¹⁵N in the p1/2–s1/2–d5/2 shell model with a contact force, spin 11/2

¹⁵N is modelled as one proton and two neutrons outside an inert ¹²C core, in the finite basis of the orbits 0p1/2, 1s1/2 and 0d5/2 at ε = 0, 3.1 and 3.9 MeV. They interact only through the contact force −C b³ δ(r₁ − r₂), for oscillator orbitals of length b, with C = 60 MeV. Bound E, the lowest of the 3 levels with spin I = 11/2 and either parity.

Bounds are rounded outwards (lower ones down, upper ones up). Gaps come from the printed numbers.

Diagonal elements of the interaction V, in MeV:
p1/2–p1/2, J = 0, 1: −1.59, −1.59
p1/2–s1/2, J = 0, 1: −1.75, −1.16 (T = 0) and 0, −0.58 (T = 1)
p1/2–d5/2, J = 2, 3: −2.22, −1.27 (T = 0) and 0, −0.95 (T = 1)
s1/2–s1/2, J = 0, 1: −2.44, −2.44
s1/2–d5/2, J = 2, 3: −0.48, −1.19 (T = 0) and −0.71, 0 (T = 1)
d5/2–d5/2, J = 0…5: −3.00, −1.63, −0.69, −0.91, −0.29, −1.43
Between J = 0 pairs in p1/2, s1/2, d5/2, V ≈ [−1.59, −0.87, −1.92; −0.87, −2.44, −1.03; −1.92, −1.03, −3.00].

Average over all determinants of protons (p1/2)¹, neutrons (p1/2)². Pair counts times means of the unrounded V, isospin 0 then 1, are 1.5·(−1.587) + 1.5·(−1.587) for p1/2–p1/2. With Σε = 0, this centroid, taken without regard to spin, is −4.76.

H is the sum over 3 pairs of V + (ε₁ + ε₂)/2, whose lowest eigenvalues, with their (J, T), are at least −3.067 (0⁺, 1), −1.884 (1⁺, 0), −0.273 (2⁻, 0) and −0.197 (0⁻, 0). So E ≥ 3·(−3.067) ≥ −9.21.

Minimizing ⟨H⟩ over two-body density matrices that obey necessary conditions gives a lower bound. Coupled to good angular momentum, the matrix has 30 entries, with ⟨I²⟩ = 143/4 (which fixes the spin only on average) and ⟨T²⟩ ≥ 3/4. D, Q and G require ⟨O†O⟩ ≥ 0 for O = aa, a†a† and a†a, and T1 and T2 require ⟨O†O + OO†⟩ ≥ 0 for a†a†a† and a†a†a, in blocks labelled by the rank, parity and isospin of O. Where a row's optimum clearly violates a block not yet imposed, one is named.
conditions | blocks, largest size | E ≥ | gap | violated eigenvalue | time
D | 16, 3 | 2.096 | 44% | G(0⁺, 1): −0.089 | 20 ms
DQ | 32, 3 | 2.096 | 44% | G(0⁺, 1): −0.089 | 30 ms
DG | 36, 3 | 3.679 | 12% | T2(1/2⁻, 1/2): −0.039 | 40 ms
DQG | 52, 3 | 3.679 | 12% | T2(1/2⁻, 1/2): −0.039 | 50 ms
+T1 | 75, 8 | 3.679 | 12% | T2(1/2⁻, 1/2): −0.039 | 80 ms
+T2 | 102, 24 | 4.263 | 0.89% | – | 0.2 s
From above, diagonalization in the better parity sector (1 state, 7 ms) gives 4.308. So 4.263 ≤ E ≤ 4.308 MeV, with the lower bound from the +T2 row, whose own certificate isn't printed. Gaps to that upper bound are shares of 5.04 MeV, the depth of V's lowest eigenvalue.

In the trial state, the DQG certificate's squares make up its gap of 0.629 MeV (G 100%). Of its 20 G blocks, these matter most. Listed, from unrounded values, are the lowest eigenvalue at the DQ optimum, the MeV lost if the block is dropped, its squares' value in the trial state, and the main transitions in its leading square.
block | eigenvalue | loss | value | transitions
(0⁺, 1) | −0.09 | 0.81 | 0.03 | 99% d5/2→d5/2
(1⁺, 0) | −0.08 | 0.23 | 0.44 | 53% s1/2→s1/2, 47% p1/2→p1/2
(1⁻, 0) | −0.03 | 0.084 | 0.15 | 94% s1/2→p1/2, 6% p1/2→s1/2

The orbits' occupations (uncertified), and the number of pairs in the fullest J = 0 isotriplet:
optimum | p1/2 | s1/2 | d5/2 | pairs
DQ | 0.99 | 0.09 | 1.92 | 0.80
DQG | 0.75 | 0.04 | 2.21 | 0.57
+T1 | 0.75 | 0.04 | 2.21 | 0.57
+T2 | 0.77 | 0.04 | 2.19 | 0.41
diagonalization | 1.00 | 0 | 2.00 | 0

The lowest level of each of these spins, with the same H, has these two lower bounds and upper bound:
I | DQG | +T2 | E ≤
1/2 | −6.37 | −6.21 | −5.93
3/2 | −5.90 | −5.44 | −0.04
5/2 | −4.74 | −4.05 | −1.61
7/2 | −2.65 | −2.00 | 0.15
9/2 | 0.18 | 0.75 | 4.66
11/2 | 3.67 | 4.26 | 4.31
13/2 | 9.12 | 9.12 | 9.13
Above the I = 1/2 level, I = 5/2 lies at 1.88 to 4.60, I = 3/2 lies at 0.49 to 6.17 and I = 7/2 lies at 3.93 to 6.36 MeV, and I = 9/2, 11/2 and 13/2 lie above it too.